Bound states of a waveguide junction with three leads

· · ← A · ↑ · ·
· · · B C D · ·
· · · E F · · ·
· G H I J K L M
N O · · P Q · ↓
· · · · R · · ·

The lettered columns are 2, 3, 3, 3, 2, 3, 2 and 3 wide, and the rows, from the top, 2, 3, 3, 2, 2 and 2 high. Each arrow continues its row or column to infinity. With hard walls, bound the eigenvalues λₙ of −∇² below the continuum.

Bounds are rounded outwards (lower ones down, upper ones up). Gaps and binding energies come from the printed numbers.

The leads are 2 and 3 wide, so the continuum's edge is π²/9 = 1.096623. Hersch's method gives each shared border its own number p, and adds p∫ψ² over that border to the energy on one side and −p∫ψ² on the other, which changes nothing in total. Each piece then separates into intervals with these Robin coefficients at their ends (∞ at walls), and λ₁ is at least the lowest piece's level. The table gives each interval's two coefficients and its ground state, with rounded constants and coordinates measured within the piece, and adds up the exact levels, each rounded down.

piece | x ends: ground state | y ends: ground state | level ≥
A | (1.42, ∞): sin(0.865(3−x)) | (−0.68, ∞): sinh(0.539(2−y)) | 0.747 − 0.291 = 0.456
B | (∞, 0.14): sin(0.600x) | (−0.08, 0.68): sin(0.298(3−y) + 0.41) | 0.360 + 0.089 = 0.449
C | (−0.14, 0.49): sin(0.293(2−x) + 0.54) | (0.15, ∞): sin(0.605(3−y)) | 0.085 + 0.365 = 0.450
D | (−0.49, ∞): sinh(0.415(3−x)) | (∞, 0.8): sin(0.788y) | −0.173 + 0.620 = 0.447
E | (∞, 0.12): sin(0.590x) | (0.27, 0.08): cos(0.317y − 0.71) | 0.348 + 0.100 = 0.448
F | (−0.12, ∞): sin(0.701(2−x)) | (0.06, −0.15): cosh(0.207y + 0.30) | 0.490 − 0.043 = 0.447
G | (∞, −0.84): sinh(0.828x) | (0.68, ∞): sin(1.07(2−y)) | −0.687 + 1.142 = 0.455
H | (0.84, −1.42): cosh(1.42x + 0.68) | (∞, ∞): sin(πy/2) | −2.017 + 2.467 = 0.450
I | (1.42, −0.08): sin(0.368x + 0.25) | (∞, −0.27): sin(0.561y) | 0.135 + 0.314 = 0.449
J | (0.08, 0.62): cos(0.516x − 0.15) | (0.66, −0.06): sin(0.428y + 0.58) | 0.265 + 0.183 = 0.448
K | (−0.62, 1.41): sinh(0.607(3−x) + 0.46) | (0.23, ∞): sin(0.909(2−y)) | −0.369 + 0.826 = 0.457
L | (−1.41, 0.88): cosh(1.41(2−x) + 0.73) | (∞, ∞): sin(πy/2) | −1.995 + 2.467 = 0.472
M | (−0.88, ∞): sinh(0.871(3−x)) | (0.8, ∞): sin(1.10(2−y)) | −0.758 + 1.209 = 0.451
N | (∞, −1.43): sinh(1.42x) | (∞, ∞): sin(πy/2) | −2.018 + 2.467 = 0.449
O | (1.43, ∞): sin(0.866(3−x)) | (∞, −0.68): sinh(0.539y) | 0.749 − 0.291 = 0.458
P | (∞, 0.24): sin(0.914x) | (1.43, −0.66): sinh(0.617y + 0.46) | 0.835 − 0.381 = 0.454
Q | (−0.24, ∞): sin(0.297(3−x)) | (∞, −0.23): sin(0.603y) | 0.088 + 0.363 = 0.451
R | (∞, ∞): sin(πx/2) | (∞, −1.43): sinh(1.42y) | 2.467 − 2.018 = 0.449

The lead at A, with p = −1.42, has π²/4 − 1.42² ≥ 0.451 and the leads at D and M, with p = −0.8, have π²/9 − 0.8² ≥ 0.456. So λ₁ ≥ 0.447.

Cutting off a lead 1.5 widths down with a Robin wall of coefficient κ leaves a tail that costs at least its threshold minus κ². So λₙ is at least the smaller of that and the cut region's n-th level, which finite elements bound by Lehmann–Goerisch. The same functions, with tails that decay at the rate κ, give upper bounds. Binding is the edge minus the upper bound.

n | widest lead's κ | lower | upper | binding/edge | gap/binding
1 | 0.7783 | 0.490701 | 0.490706 | 55.3% | 0.00083%
2 | 0.5648 | 0.777444 | 0.777465 | 29.1% | 0.0066%
3 | 0.3703 | 0.959362 | 0.959396 | 12.5% | 0.025%
4 | 0.1492 | 1.07429 | 1.07435 | 2.03% | 0.27%

Neumann cuts at the arrows' tails (Robin ones in narrower leads) leave level 5 at or above 1.404, so exactly four levels lie below the edge. The maps give the trial probabilities in percent (uncertified), with the sign of ψ, or ± where both signs matter.

n = 1, with under 1% in the leads:
 ·  ·  ·  1  ·  ·  ·  ·
 ·  ·  · 21 12  1  ·  ·
 ·  ·  · 36 18  ·  ·  ·
 · <1 <1  6  4  1 <1 <1
<1 <1  ·  · <1 <1  ·  ·
 ·  ·  ·  · <1  ·  ·  ·

n = 2, with 1% in the leads:
  ·   ·   ·  −1   ·   ·   ·   ·
  ·   ·   · −17 −11  −3   ·   ·
  ·   ·   ·  ±8  ±6   ·   ·   ·
  ·  <1  <1  +9 +19 +10  <1  <1
 <1  <1   ·   ·  +7  +8   ·   ·
  ·   ·   ·   ·  <1   ·   ·   ·

n = 3, with 3% in the leads:
  ·   ·   ·  +1   ·   ·   ·   ·
  ·   ·   ·  +5  +7  +9   ·   ·
  ·   ·   · −14  −3   ·   ·   ·
  ·  <1  <1  −5  +7 +19  <1  <1
 <1  <1   ·   ·  +9 +18   ·   ·
  ·   ·   ·   ·  <1   ·   ·   ·

n = 4, with 44% in the leads:
  ·   ·   ·  −2   ·   ·   ·   ·
  ·   ·   · −11  ±3 +30   ·   ·
  ·   ·   ·  ±2  +1   ·   ·   ·
  ·  <1  <1  +2  ±1  −1  <1  <1
 <1  <1   ·   ·  −1  −2   ·   ·
  ·   ·   ·   ·  <1   ·   ·   ·